The one-dimensional exponential model of He₂

Four electrons on a continuous line repel by w(r) = exp(−r/3), in atomic units. Fixed nuclei of charges 2 and 2 at x = −3 and 3 attract each with v(x) = −2 exp(−|x + 3|/3) − 2 exp(−|x − 3|/3). E is the lowest singlet, and E′ the lowest triplet. Nuclear repulsion is not included.

Bounds, including those on v, orbital energies and Onsager's cost, are rounded outwards (lower ones down, upper ones up). Gaps and the percentage recovered come from the printed numbers.

Cutting the line at ±16 with Neumann conditions can only lower E, and v ≥ −0.030 outside. With one, two, three or four electrons out there, their repulsion dropped and the rest bounded as below, the energy is at least −4.224 − 0.030 = −4.254, −3.325 − 2 × 0.030 = −3.385, −1.763 − 3 × 0.030 = −1.853 or −4 × 0.030 = −0.120. So a lower bound for |x| < 16 holds on the whole line, up to −4.254.

At the nuclei, v(3) = −2 exp(−2) − 2 = −2.271. Inside the cuts, orbitals 1 to 6 have energies of at least −1.763, −1.734, −1.313, −1.070, −0.827, −0.613. Dropping w gives E ≥ −2 × 1.763 − 2 × 1.734 = −6.994.

Onsager: w is positive definite, so the four electrons with countercharges 1.5 and 1.5 at −3 and 3 have energy ≥ 0, self-terms included. In place of their repulsion, v becomes −0.5 exp(−|x + 3|/3) − 0.5 exp(−|x − 3|/3), at a cost of ½(4 + 1.5² + 1.5²)w(0) + 2.25w(6) ≤ 4.555. The new levels inside the cuts give E ≥ −2 × 0.406 − 2 × 0.342 − 4.555 = −6.051, recovering 45% of w's effect (about 2.08).

A preliminary trial state gives E ≤ −4.91. Bazley's inequality w ≥ P[P(w + c)⁻¹P]⁻¹P − c holds for any projection P and shift c > 0. If P keeps the orbital products with energy under the cutoff −4.91 + 6c, all others stay at or above −4.91, and a finite matrix gives the bound. Projected singly, the pairs in the orbitals (1,1,2,2), even or odd under exchange, would trade means for harmonic means:
pair | number | ⟨w⟩ | 1/⟨1/(w + 0.05)⟩ − 0.05
(1,1) even | 1 | 0.456 | 0.286
(1,2) odd | 3 | 0.453 − 0.267 ≈ 0.186 | 0.158
(1,2) even | 1 | 0.453 + 0.267 ≈ 0.720 | 0.666
(2,2) even | 1 | 0.455 | 0.261
First order is about −6.994 + 0.456 + 3 × 0.186 + 0.720 + 0.455 ≈ −4.805. The cutoff −4.61 keeps 143 singlets and gives −4.923. The best trial state's main configurations in the first eight orbitals have these uncertified weights.
orbitals | energy | in that matrix's lowest state | in the best trial state
(1,1,2,2) | −2 × 1.763 − 2 × 1.734 = −6.994 | 0.8514 | 0.8480
(1,2,2,3) | −1.763 − 2 × 1.734 − 1.313 = −6.544 | 0.0522 | 0.0499
(1,1,2,4) | −2 × 1.763 − 1.734 − 1.070 = −6.330 | 0.0477 | 0.0475
(1,2,2,5) | −1.763 − 2 × 1.734 − 0.827 = −6.058 | 0.0273 | 0.0287
(1,1,2,6) | −2 × 1.763 − 1.734 − 0.613 = −5.873 | 0.0105 | 0.0118
(1,2,3,4) | −1.763 − 1.734 − 1.313 − 1.070 = −5.880 | 0.0024 | 0.0027
(1,2,4,5) | −1.763 − 1.734 − 1.070 − 0.827 = −5.394 | 0.0017 | 0.0020
all others | – | 0.0068 | 0.0094

Rayleigh–Ritz with walls at ±16 gives upper bounds, and gaps are relative to w's effect, 2.08.
c | cutoff | Neumann states | lower | upper | gap | time
0.05 | −4.61 | 143 | −4.923 | −4.912 | 0.53% | 70 ms
0.15 | −4.01 | 353 | −4.9188 | −4.9131 | 0.27% | 0.14 s
0.3 | −3.11 | 1090 | −4.9167 | −4.9137 | 0.14% | 0.64 s
So −4.9167 ≤ E ≤ −4.9137. The trial state has ⟨Σw⟩ ≈ 1.96 and largest natural occupations 1.980, 1.979, 0.021, 0.017, with 2.00 and 2.00 electrons nearest to x = −3 and 3.

The same method encloses the other state.
state | bound without w (inside the cuts) | main orbitals and weight | lower | upper | minus E
lowest triplet | −6.573 | (1,1,2,3), 48% | −4.5610 | −4.5578 | [0.3527, 0.3589]

Moving the two nuclei gives:
distance | nuclear repulsion | that plus E | E′ − E
5 | 4w(5) = 0.7555 | [−4.3733, −4.3692] | [0.3491, 0.3570]
5.5 | 4w(5.5) = 0.6395 | [−4.3755, −4.3712] | [0.3510, 0.3592]
6 | 4w(6) = 0.54134 | [−4.3754, −4.3723] | [0.3527, 0.3589]
6.5 | 4w(6.5) = 0.4582 | [−4.3771, −4.3724] | [0.3503, 0.3612]
7.5 | 4w(7.5) = 0.3283 | [−4.3776, −4.3726] | [0.3500, 0.3617]